Bottom of the lowest band, from local energies, in an orthorhombic lattice with space group Pma2

A particle in the infinite continuum has H = −∇² + V, where

V = −C₁ − 0.8 C₂ − 0.6 C₃ + C₄
C₁ = cos y
C₂ = cos z
C₃ = sin x sin y
C₄ = cos y sin z

The coordinates are the phases bᵢ·r of the cell's reciprocal basis, so ∇² = ∂x² + 1.5∂y² + 2∂z², with energies in units of ħ²b₁²/2m. Reciprocal vectors G = (h, j, l) have integer entries, and |G|² = h² + 1.5j² + 2l². Bound the least energy E₀, which is measured from V's mean.

Bounds and percentage ranges are rounded outwards (lower limits down, upper ones up). Percentages come from the printed numbers.

Term by term V ≥ −(1×1 + 0.8×1 + 0.6×1 + 1×1) = −3.4, and subdividing the cell proves V ≥ v = −2.38. To improve on E₀ ≥ −2.38, write H = (∇ + ∇S)†·(∇ + ∇S) + ε, with S real and periodic. Here ε = V + ∇²S − |∇S|² is the local energy of exp(−S). The first term is nonnegative and annihilates exp(−S), so min ε ≤ E₀ ≤ max ε (Barta).

Build S from C₁, C₂, C₃ and C₄. Each symmetrized wave C below has −∇²C = tC, so its coefficient in ∇Cᵢ·∇Cⱼ is that in CᵢCⱼ times (tᵢ + tⱼ − t)/2.

wave | t | size at most
C₁ | 1.5 | 1
C₂ | 2 | 1
C₃ | 2.5 | 1
C₄ | 3.5 | 1
C₅ = sin z | 2 | 1
C₆ = cos y cos z | 3.5 | 1
C₇ = cos 2x | 4 | 1
C₈ = sin x sin y cos z | 4.5 | 1
C₉ = cos 2y | 6 | 1
C₁₀ = sin x sin 2y | 7 | 1
C₁₁ = cos 2y sin z | 8 | 1
C₁₂ = cos 2z | 8 | 1
C₁₃ = sin x sin 2y sin z | 9 | 1
C₁₄ = cos y sin 2z | 9.5 | 1
C₁₅ = cos 2x cos 2y | 10 | 1
C₁₆ = cos 2y cos 2z | 14 | 1

C₁² = 1/2 + (1/2) C₉, so |∇C₁|² = 3/4 − (3/4) C₉
C₁C₂ = C₆, so ∇C₁·∇C₂ = 0
C₁C₃ = (1/2) C₁₀, so ∇C₁·∇C₃ = −(3/4) C₁₀
C₁C₄ = (1/2) C₅ + (1/2) C₁₁, so ∇C₁·∇C₄ = (3/4) C₅ − (3/4) C₁₁
C₂² = 1/2 + (1/2) C₁₂, so |∇C₂|² = 1 − C₁₂
C₂C₃ = C₈, so ∇C₂·∇C₃ = 0
C₂C₄ = (1/2) C₁₄, so ∇C₂·∇C₄ = −C₁₄
C₃² = 1/4 − (1/4) C₇ − (1/4) C₉ + (1/4) C₁₅, so |∇C₃|² = 5/8 − (1/8) C₇ + (1/8) C₉ − (5/8) C₁₅
C₃C₄ = (1/2) C₁₃, so ∇C₃·∇C₄ = −(3/4) C₁₃
C₄² = 1/4 + (1/4) C₉ − (1/4) C₁₂ − (1/4) C₁₆, so |∇C₄|² = 7/8 + (1/8) C₉ + (1/8) C₁₂ + (7/8) C₁₆

For S = s₁C₁ + s₂C₂ + s₃C₃ + s₄C₄, ε has mean −0.75 s₁² − s₂² − 0.625 s₃² − 0.875 s₄², and its terms include C₁ times −1 − 1.5 s₁, C₂ times −0.8 − 2 s₂, C₃ times −0.6 − 2.5 s₃ and C₄ times 1 − 3.5 s₄.

The coefficients −2/3, −0.4, −0.24 and 2/7 would make ∇²S cancel V. Tuned for a term-by-term estimate, S = −0.15 C₁ − 0.36 C₂ − 0.24 C₃ + 0.28 C₄ gives
ε = −0.251075 − 0.775 C₁ − 0.08 C₂ + 0.02 C₄ + 0.063 C₅ + 0.0072 C₇ − 0.000125 C₉ + 0.054 C₁₀ − 0.063 C₁₁ + 0.1198 C₁₂ − 0.1008 C₁₃ − 0.2016 C₁₄ + 0.036 C₁₅ − 0.0686 C₁₆.
The waves add up to at most 1.5892 in size, so E₀ ≥ −1.841.

Tuned for the true minimum, S = −0.35 C₁ − 0.27 C₂ − 0.17 C₃ + 0.24 C₄ gives
ε = −0.2332375 − 0.475 C₁ − 0.26 C₂ − 0.175 C₃ + 0.16 C₄ + 0.126 C₅ + 0.0036125 C₇ + 0.0810625 C₉ + 0.08925 C₁₀ − 0.126 C₁₁ + 0.0657 C₁₂ − 0.0612 C₁₃ − 0.1296 C₁₄ + 0.0180625 C₁₅ − 0.0504 C₁₆.
At (π/2, 0, 0), ε ≈ −0.894, and subdivision proves −0.922 ≤ ε ≤ 0.81 everywhere.

Since min ε is concave in S, it can be maximized numerically, and then proved by subdivision. The listed waves join S in order of their terms' sizes in the last ε above. The shortfall is measured from the upper end of −0.5520 ≤ E₀ ≤ −0.5519, which Ritz's method and a Schur complement give in 581 fully symmetric functions (the ground state is positive, so it has that symmetry).

waves in S | rounded coefficients of C₁, C₂, C₃, C₄ | E₀ ≥ | relative shortfall | time
C₁, C₂, C₃ and C₄ | −0.35, −0.27, −0.17, 0.24 | −0.917 | 66% | 91 ms
+ C₅, C₁₄ | −0.42, −0.32, −0.18, 0.21 | −0.767 | 39% | 0.1 s
+ C₉, C₁₀, C₁₁ | −0.55, −0.31, −0.21, 0.22 | −0.693 | 26% | 0.3 s
+ C₆, C₇, C₈, C₁₂, C₁₃, C₁₅, C₁₆ | −0.53, −0.32, −0.20, 0.23 | −0.640 | 16% | 0.97 s
+ 16 more from the previous row's ε | −0.55, −0.34, −0.22, 0.27 | −0.599 | 8.5% | 1.0 s

Add one wave to C₁, C₂, C₃ and C₄ and optimize again, for six of the twelve others. C₅ with a rounded coefficient of 0.098 gives E₀ ≥ −0.800 (removing 32% of the shortfall), C₉ with 0.019 gives −0.895 (6.0%), C₁₀ with 0.0091 gives −0.904 (3.6%), C₁₁ with −0.022 gives −0.852 (18%), C₁₂ with 0.017 gives −0.864 (15%) and C₁₄ with −0.014 gives −0.903 (3.8%).

Second-order perturbation theory gives −1²×(1/2)/1.5 − 0.8²×(1/2)/2 − 0.6²×(1/4)/2.5 − 1²×(1/4)/3.5 ≈ −0.6008, which is provably too low, by 8.8% to 8.9% of |E₀|.